Partition function of an Ising spin glass on a wheel of 6 spokes

Spins σ = ±1 on sites a to g have H = −ΣJσσ′ over 12 bonds.
J = 1: ab, ad, ae, af, ag, bc, bg, cd, de, ef, fg
J = −1: ac
Bound ln Z at kT = 2.

Bounds are rounded outwards (lower ones down, upper ones up), and the gaps between them come from the printed numbers.

As a trial state, keep only the tree ad, ae, af, ag, bc, bg. Correlations multiply along it, with t = tanh(1/2) = 0.4621, so the other bonds' J⟨σσ⟩ are: ab via g, t²; ac via gb, −t³; cd via bga, t⁴; de via a, t²; ef via a, t²; fg via a, t². Gibbs–Bogoliubov adds (4t² − t³ + t⁴)/T to 7 ln 2 + 6 ln cosh(1/2), so ln Z ≥ 5.973. Retuning the tree's correlations gives 6.414, with af moving most, to 0.88.

If a random tree contains each bond with probability ρ, then H is the mean of tree models with couplings J/ρ, and convexity bounds ln Z from above. With the two trees
ab, ad, af, ag, cd, ef
ac, ae, bc, bg, de, fg
equally likely, ln Z ≤ 7 ln 2 + 6 ln cosh(1) ≤ 7.455. Over all 320 spanning trees, ρ is the effective resistance: 9/20 on ab, ac, ad, ae, af, ag; 11/20 on bc, bg, cd, de, ef, fg. That gives 7.468.

Any n sites can hold Σρ ≤ n − 1, and within that limit the best ρ evens out |J|/ρ. The densest part is the whole graph, with Σ|J| = 12 for six tree bonds. So ln Z ≤ 7 ln 2 + 6 ln cosh(1) ≤ 7.455, whatever the signs.

Splitting Z by the relative signs of some spins merges them into one, which feels the sum of their fields. Each line bounds one branch's ln Z with its own best ρ, after any constant ΣJσσ′/T among the merged spins.
a = c: field 2b + 2d + e + f + g; −1/2 + 6 ln 2 + 5 ln cosh(11/10) ≤ 6.2186
a = −c: field e + f + g; 1/2 + 6 ln 2 + 3 ln cosh(5/6) + 2 ln cosh(1/2) ≤ 5.8387
a = c = f: field 2b + 2d + 2e + 2g; 5 ln 2 + 4 ln cosh(5/4) ≤ 6.009
a = c = −f: field 2b + 2d; −1 + 5 ln 2 + 2 ln cosh(1) + 2 ln cosh(1/2) ≤ 3.574
a = −c = f: field 2e + 2g; 1 + 5 ln 2 + 2 ln cosh(1) + 2 ln cosh(1/2) ≤ 5.574
a = −c = −f: field 0; 5 ln 2 + 2 ln cosh(1/2) ≤ 3.706
a = c = f = b: field 2d + 2e + 3g; 1 + 4 ln 2 + ln cosh(3/2) + 2 ln cosh(5/4) ≤ 5.900
a = c = f = −b: field 2d + 2e + g; −1 + 4 ln 2 + 2 ln cosh(5/4) + ln cosh(1/2) ≤ 3.165
a = c = −f = b: field 2d + g; 4 ln 2 + ln cosh(1) + 2 ln cosh(1/2) ≤ 3.447
a = c = −f = −b: field 2d − g; −2 + 4 ln 2 + ln cosh(1) + 2 ln cosh(1/2) ≤ 1.447
a = −c = f = b: field 2e + 3g; 1 + 4 ln 2 + ln cosh(3/2) + ln cosh(1) + ln cosh(1/2) ≤ 5.182
a = −c = f = −b: field 2e + g; 1 + 4 ln 2 + ln cosh(1) + 2 ln cosh(1/2) ≤ 4.447
a = −c = −f = b: field g; 4 ln 2 + 2 ln cosh(1/2) ≤ 3.013
a = −c = −f = −b: field −g; 4 ln 2 + 2 ln cosh(1/2) ≤ 3.013
The table sums Z over the branches, giving each its own retuned tree for the lower bound. The spins are picked greedily for the upper bound, in an untimed search. Gaps are relative to ln Z − 7 ln 2, which by enumeration is 1.714.
spins merged | ln Z ≥ | ln Z ≤ | gap | time
ac | 6.510 | 6.740 | 13% | 0.05 s
acf | 6.556 | 6.616 | 3.5% | 0.03 s
acfb | 6.561 | 6.591 | 1.8% | 0.04 s

Of six rings of 3 bonds, abc and acd are frustrated; of six rings of 4 bonds, acbg and acde are frustrated. Enumeration gives the levels −10 (×2), −8 (×2), −6 (×4), −4 (×16), … and ln Z = 6.566. Bethe's choice ρ = 1 gives 6.293, which the bounds already show to be too low. At other temperatures, without branching, ln Z is bounded as follows.
T | tree ≥ | exact | reweighted ≤
8 | 4.90 | 4.95 | 5.04
4 | 5.13 | 5.26 | 5.58
1 | 10.85 | 10.87 | 12.81
1/2 | 20.71 | 20.71 | 24.70